Gap of a frustration-free condensate with 3 modes

N bosons with annihilators a, b, c have the Hamiltonian H/N, where H = 2B₁†B₁ + B₂†B₂ + B₃†B₃ + B₄†B₄ and
B₁ = a² − ab
B₂ = a² − c²
B₃ = ab − b²
B₄ = ac − b²
Bound the least nonzero level Δ as N → ∞.

All bounds are rounded outwards (lower ones down, upper ones up). The percentage width comes from the printed bounds.

H is a sum of positive terms hᵢⱼ, one for each pair of particles. On monomials in the creation operators it acts by differentiation, and is an integer matrix. Two particles: H = [[6,−2,0,0,−2], [−4,3,0,−2,0], [0,0,1,−2,0], [0,−1,−1,4,0], [−2,0,0,0,2]] on a²,ab,ac,b²,c²; and H = 0 on any other pair. So a pair term has norm at most 8.301.

Upper bounds. A condensate φ on which every B vanishes has zero energy. Move one boson to an eigenvector of the weighted sum of ∇B∇Bᵀ/|φ|². That state is an eigenstate of H/N up to an error of order 1/√N, so each nonzero eigenvalue x is at least Δ. For example, by amplitudes a:b:c,
1:1:1 has [[8,−5,−3], [−5,7,−2], [−3,−2,5]]/3, x(3x² − 20x + 31) = 0, so Δ ≤ (10 − √7)/3 ≤ 2.45142.

Lower bounds. H² sums products of pair terms that coincide (≥ 0), share one particle (T) or are disjoint (R ≥ 0). If T + tR ≥ κH for n particles and some fixed t, averaging over the n-subsets of N particles gives T + tR(n − 3)/(N − 3) ≥ κH(N − 2)/(n − 2). For large N the left side is at most H², so Δ ≥ κ/(n − 2). For n = 3, κ is the least generalized eigenvalue away from the zero mode. On the class of connected states on which H acts:
a³,a²b,a²c,ab²,abc,ac²,b³,b²c,bc²,c³: H = [[18,−4,0,0,0,−2,0,0,0,0], [−12,12,0,−6,0,0,0,0,−2,0], [0,0,8,−2,−2,0,0,0,0,−6], [0,−6,−2,10,0,0,−6,0,0,0], [0,0,−4,0,4,0,−6,−2,0,0], [−6,0,0,0,0,4,0,−2,0,0], [0,0,0,−2,−1,0,12,0,0,0], [0,0,0,0,−1,−2,0,4,0,0], [0,−2,0,0,0,0,0,0,2,0], [0,0,−2,0,0,0,0,0,0,6]], T = [[240,−84,0,20,0,−28,0,4,8,0], [−252,146,8,−82,0,16,24,0,−12,0], [0,8,34,−26,−6,0,24,0,0,−36], [60,−82,−26,94,8,0,−90,0,4,12], [0,0,−12,16,10,0,−66,−2,0,0], [−84,16,0,0,0,18,0,−6,0,0], [0,8,8,−30,−11,0,102,2,0,0], [12,0,0,0,−1,−6,6,2,0,0], [24,−12,0,4,0,0,0,0,0,0], [0,0,−12,4,0,0,0,0,0,24]], 197κ⁹ − 7788κ⁸ + 112423κ⁷ − 735036κ⁶ + 2091331κ⁵ − 1285532κ⁴ − 3982095κ³ + 4731236κ² + 379136κ − 53248 = 0, κ = −1.314
That proves nothing.

Lower bounds on Δ as n grows. Knabe's version uses only the n-particle gap ε and the pair term's norm, and the other columns are κ/(n − 2):
n | largest matrix | gap ε of H ≥ | Knabe (ε − 8.301)/(n − 2) | t = 0 | t = 1 | t = 100 | seconds
3 | 10 | 1.279 | none | fails (≈ −1.3) | fails (≈ −1.3) | fails (≈ −1.3) | 0.02
4 | 15 | 3.22 | none | fails (≈ −0.30) | 0.439 | 1.85 | 0.02
5 | 21 | 5.734 | none | 0.304 | 1.25 | 2.4415 | 0.02
7 | 36 | 12.79 | 0.8978 | 0.788 | 2.16 | 2.4469 | 0.03
10 | 66 | 21.62 | 1.66 | 0.991 | 2.28 | 2.4489 | 0.04
15 | 136 | 33.9 | 1.96 | 1.13 | 2.353 | 2.4499 | 0.08
25 | 351 | 58.43 | 2.17 | 1.23 | 2.396 | 2.45061 | 0.7

So 2.45061 ≤ Δ ≤ 2.45142, a width of 0.033% of the upper bound. A worst state (uncertified) at n = 25, t = 100 has mean composition 32:33:35%, against 33:33:33% (100% in all before rounding) for the best condensate above.